Stability against breakup of charges (+1, −1, +2, −1, −2) of masses (10, 2, 1, 1, 1) in a plane

Five point charges move in a continuous plane, with H = Σ pᵢ²/2mᵢ + Σᵢ<ⱼ qᵢqⱼ/rᵢⱼ and ħ = 1. Particles 1 to 5 have charges +1, −1, +2, −1, −2 and masses 10, 2, 1, 1, 1. E is the bottom of the spectrum, at zero total momentum. Labels such as 12 name groups of particles. Is there a bound state, and by how much?

All bounds are rounded outwards (lower ones down, upper ones up). Percentages come from the printed numbers and, except the first trial function's, are rounded down.

By the HVZ theorem the continuum starts at the lowest breakup into two fragments. A trial energy proves binding only against lower bounds on those. A fragment with no attraction counts as 0, and a pair with attraction −g/r and ν = 1/mᵢ + 1/mⱼ has −2g²/ν. Triples are bounded below by a verified local energy (Barta) or by their pairs, and quadruples by a splitting into triples. Upper bounds come from Gaussians or from their own breakups. Rounded outwards:
12: g = 1, ν = 0.6, energy [−3.3334, −3.3333]
14: g = 1, ν = 1.1, energy [−1.8182, −1.8181]
15: g = 2, ν = 1.1, energy [−7.2728, −7.2727]
23: g = 2, ν = 1.5, energy [−5.3334, −5.3333]
34: g = 2, ν = 2, energy −4
35: g = 4, ν = 2, energy −16
123: [−5.3434, −5.3333], not shown to be below its pair 23
124: [−3.3463, −3.3352], at least 0.053% below its pair 12
125: [−7.2849, −7.2727], not shown to be below its pair 15
134: [−4.0059, −4.0000], not shown to be below its pair 34
135: [−16.5904, −16.4662], at least 2.9% below its pair 35
145: [−7.2852, −7.2727], not shown to be below its pair 15
234: [−7.2127, −7.1806], at least 34% below its pair 23
235: [−16.1109, −16.0367], at least 0.22% below its pair 35
345: [−16.0620, −16.0001], at least 6.2×10⁻⁴% below its pair 35
1234: [−9.3104, −8.0213]
1235: [−23.0500, −19.9139]
1245: [−7.2871, −7.2727]
1345: [−20.9326, −18.4592]
2345: [−16.2534, −16.0367]

The breakups are:
fragments | their charges | energy
1235 + 4 | 0, −1 | [−23.0500, −19.9139]
124 + 35 | −1, 0 | [−19.3463, −19.3352]
345 + 12 | −1, 0 | [−19.3954, −19.3334]
1345 + 2 | 0, −1 | [−20.9326, −18.4592]
235 + 14 | −1, 0 | [−17.9291, −17.8548]
135 + 24 | +1, −2 | [−16.5904, −16.4662]
2345 + 1 | −2, +1 | [−16.2534, −16.0367]
234 + 15 | 0, −1 | [−14.4855, −14.4533]
145 + 23 | −2, +1 | [−12.6186, −12.6060]
125 + 34 | −2, +1 | [−11.2849, −11.2727]
1234 + 5 | +1, −2 | [−9.3104, −8.0213]
1245 + 3 | −3, +2 | [−7.2871, −7.2727]
123 + 45 | +2, −3 | [−5.3434, −5.3333]
134 + 25 | +2, −3 | [−4.0059, −4.0000]
245 + 13 | −4, +3 | 0
The threshold is in [−23.0500, −19.9139].

A first trial function is exp(−Σ aᵢⱼrᵢⱼ²), with a₁₂ = 4.3, a₁₄ = 0.0087, a₁₅ = 0.035, a₂₃ = 0.019, a₃₄ = 0.011, a₃₅ = 6.3 and the rest zero. Its kinetic energy is Σaν ≈ (4.3 × 0.6 + 0.0087 × 1.1 + 0.035 × 1.1 + 0.019 × 1.5 + 0.011 × 2 + 6.3 × 2) ≈ 15.28. Each ⟨1/r⟩ is √(2π/Ω), where Ω is the pair's resistance in a network of conductances aᵢⱼ: Ω₁₂ = 0.2319, Ω₁₃ = 17.07, Ω₁₄ = 56.08, Ω₁₅ = 17.04, Ω₂₃ = 17.15, Ω₂₄ = 56.23, Ω₂₅ = 17.12, Ω₃₄ = 54.09, Ω₃₅ = 0.1584, Ω₄₅ = 54.17. The potential energy is −5.205 + 2 × 0.6067 − 0.3347 − 2 × 0.6072 − 2 × 0.6053 + 0.3343 + 2 × 0.6058 − 2 × 0.3408 − 4 × 6.298 + 2 × 0.3406 ≈ −30.40. The total, about −15.12, is 34% short of −23.0500.

Sums of such Gaussians, with every aᵢⱼ locally optimized as a random search adds terms, under a growing cap on their widths, give in ball arithmetic the upper bounds U. Margins are relative, and rounded down.
Gaussians | U | margin below −23.0500 | below −19.9139 (no proof) | seconds
1 | −15.16 | −34.3% | −23.9% | 0.08
4 | −18.86 | −18.2% | −5.30% | 0.4
12 | −19.29 | −16.4% | −3.14% | 1.2
35 | −19.8497 | −13.9% | −0.323% | 2.5
100 | −19.9151 | −13.7% | 0.00602% | 6.4
300 | −19.9963 | −13.3% | 0.413% | 29

The best U is 0.082 below the fragments' own upper bound, but two upper bounds prove nothing. Binding stays unproved until 1235 + 4 and 1345 + 2 can be shown to lie above −19.9963. A separate splitting of H into triples gives E ≥ −24.859, so the binding energy is at most 4.95.

In the last trial state (⟨1/r⟩ is rounded so as to raise the energy, and ⟨r⟩ is uncertified):
pairs | qᵢqⱼ | ⟨1/r⟩ | ⟨r⟩ | ⟨r⟩ of the pair alone
12 | −1 | 5.5780 | 0.361 | 0.300
13 | +2 | 2.9937 | 0.547 | –
14 | −1 | 1.4404 | 1.62 | 0.550
15 | −2 | 4.3566 | 0.505 | 0.275
23 | −2 | 3.4058 | 0.589 | 0.375
24 | +1 | 1.1297 | 1.69 | –
25 | +2 | 2.6865 | 0.613 | –
34 | −2 | 1.3592 | 1.68 | 0.500
35 | −4 | 7.3904 | 0.277 | 0.250
45 | +2 | 1.1707 | 1.69 | –